Bosons with density-assisted hopping on the striped square lattice at filling 1/2

Each site of the infinite striped square lattice (rows of A sites alternate with rows of B sites) holds any number of bosons, n = b†b. An A site (1/2 of all) has 2 AA bonds and 2 AB bonds, and a B site has 2 AB bonds and 2 BB bonds.
H = −Σ_AA K_ij − Σ_AB K_ij − Σ_BB K_ij + Σ u_i, with K_ij = b_i†b_j + 0.2b_i†(n_i + n_j)b_j + h.c. and u = 5n(n − 1), to which B sites add 3n.
Bound e, the lowest energy per site at mean density ⟨n⟩ = 1/2.

Bounds and percentage ranges are rounded outwards (lower ends down, upper ends up). Gaps and other percentages come from the printed numbers.

Anderson's bound writes H as a sum of overlapping cluster Hamiltonians h, each at least its lowest level. A chemical potential handles the density: replacing u by v = u + n shifts e by 0.5. Each h conserves N = Σ n, so small N can be diagonalized (levels at or near the minimum are rounded down, to certified floors). For the tail of large N, h is bounded by a sum of one-site floors, since K_ij ≤ κ_i + κ_j with κ = 0.8n + 0.4n².
An AA bond has h = −K₁₂ + ¼(v₁ + v₂). On |1, 1⟩, |2, 0⟩ (symmetrized) it is [1/2, −2.4; −2.4, 3]. For N = 0…3 the lowest levels are 0, −0.75, −0.9561, −0.242. For whole n the floor is 0.85n² − 1.8n ≥ n − 2.2 on each end, so h ≥ N − 4.4, which is at least −0.4 from N = 4 on.
An AB bond, from A to B, has h = −K₁₂ + ¼v₁ + ¼v₂. On |0, 2⟩, |1, 1⟩, |2, 0⟩ it is [9/2, −1.2√2, 0; −1.2√2, 5/4, −1.2√2; 0, −1.2√2, 3]. For N = 0…2 the lowest levels are 0, −0.4431, −0.245. For whole n the floor is 0.85n² − 1.8n ≥ n − 2.2 on A and 0.85n² − 1.05n ≥ n − 1.2 on B, so h ≥ N − 3.4, which is at least −0.4 from N = 3 on.
A BB bond has h = −K₁₂ + ¼(v₁ + v₂). On |1, 1⟩, |2, 0⟩ (symmetrized) it is [2, −2.4; −2.4, 9/2]. For N = 0…2 the lowest levels are 0, −0.0001, 0.544. For whole n the floor is 0.85n² − 1.05n ≥ n − 1.2 on each end, so h ≥ N − 2.4, which is at least 0.6 from N = 3 on.
So e ≥ −0.5 + 1/2 × (−0.9561) − 0.4431 + 1/2 × (−0.0001) ≥ −1.422.

For the star of bonds around an A site, let h be 0.61u + 0.59n at the centre, plus the mean of 0.28u + 0.41n − K over its 2 AA neighbours, plus the mean of 0.42u + 0.41n − 1.38K over its 2 AB neighbours. For N = 0…7 the lowest levels are 0, −0.643, −0.8809, −0.8812, −0.624, −0.082, 0.777, 1.946. For whole n the floor is 2.098n² − 4.364n ≥ 1.4n − 3.666 on the centre, 0.5n² − 0.895n ≥ 1.4n − 2.59 on each of 2 tips and 0.774n² − 0.767n ≥ 1.4n − 1.393 on each of 2 tips, so h ≥ 1.4N − 11.632, which is at least −0.432 from N = 8 on.
For the star of bonds around a B site, let h be 0.4u + 0.44n at the centre, plus the mean of 0.11u + 0.13n − 0.62K over its 2 AB neighbours, plus the mean of 0.18u + 0.28n − K over its 2 BB neighbours. For N = 0…6 the lowest levels are 0, −0.15, −0.2315, −0.2324, −0.137, 0.064, 0.377, and none is below 0.803 from there to N = 10. For whole n the floor is 1.352n² − 1.656n ≥ 0.4n − 0.704 on the centre, 0.151n² − 0.458n ≥ 0.4n − 1.215 on each of 2 tips and 0.25n² − 0.44n ≥ 0.4n − 0.68 on each of 2 tips, so h ≥ 0.4N − 4.494, which is at least −0.094 from N = 11 on.
The stars add up to H with u replaced by u + 1.13n, so e ≥ −0.565 + 1/2 × (−0.8812) + 1/2 × (−0.2324) ≥ −1.122.

Trial states bound e from above. The best Gutzwiller product of one-site states that was found has probabilities P(0), P(1), … ≈ 0.394, 0.539, 0.065, 0.002, <0.001, … with |⟨b⟩| = 0.75 on A, and 0.695, 0.286, 0.019, <0.001, … with |⟨b⟩| = 0.55 on B. From its unrounded amplitudes, on-site energy 0.947 and hopping −1.912 give e ≤ −0.965. Products of clusters of 2 sites, holding 1/2 of the AB bonds, give −0.972. Those of 4 sites, holding 1/2 of the AA bonds, 1/2 of the AB bonds and 1/2 of the BB bonds, give −0.983.

In the table, a cluster's bonds first have equal weights within a class, each with its share of its ends. Then each u, n and bond gets its own weight. The chemical potential is optimized for every entry. Sectors up to the listed N are certified one by one, on symmetric states, which hold the lowest level by Perron–Frobenius. A double star is a bond and every bond that touches it. An asterisk means that the tail's floor is reached, so a higher N could do better. Gaps from the reweighted bounds to −0.983 are relative to T = 1.90, the size of the hopping energy in the cluster product.
clusters | sites | N ≤ | states in the largest sector | e ≥ (equal) | e ≥ (reweighted) | gap | seconds
bonds | 2, 2, 2 | 24 | 25 | −1.422 | −1.294 | 16% | 0.2
4-rings | 4 | 8 | 85 | −1.197 | −1.197 | 11% | 0.05
stars | 5, 5 | 10 | 336 | −1.161 | −1.122 | 7.3% | 0.5
two 4-rings on one bond | 6, 6, 6 | 12 | 3164 | −1.124 | −1.110 | 6.7% | 1
double stars | 8, 8, 8 | 15 | 59664 | −1.110 | −1.087* | 5.5% | 38

For the double stars, leaving the weights of n, of u or of the bonds unoptimized gives −1.088, −1.095 or −1.098. With all weights free, also making equivalent sites agree on every P(n) up to n = 4 adds nothing visible. Thus −1.087 ≤ e ≤ −0.983, and the Gutzwiller bound is too high by 0.94% to 6.5% of T.

With the hopping scaled by s, using reweighted two 4-rings on one bond:
s | e ≥ | Gutzwiller e ≤ | its largest |⟨b⟩|
1/4 | −0.056 | 0.001 | <0.01
1/2 | −0.274 (limited by the tail) | −0.144 | 0.62
3/4 | −0.655 | −0.512 | 0.72
5/4 | −1.600 (limited by the tail) | −1.460 | 0.76
As e is concave in s, the true hopping energy at s = 1 is at least (−1.6 + 0.983)/0.25 = −2.468 and at most (−0.983 + 0.274)/0.5 = −1.418.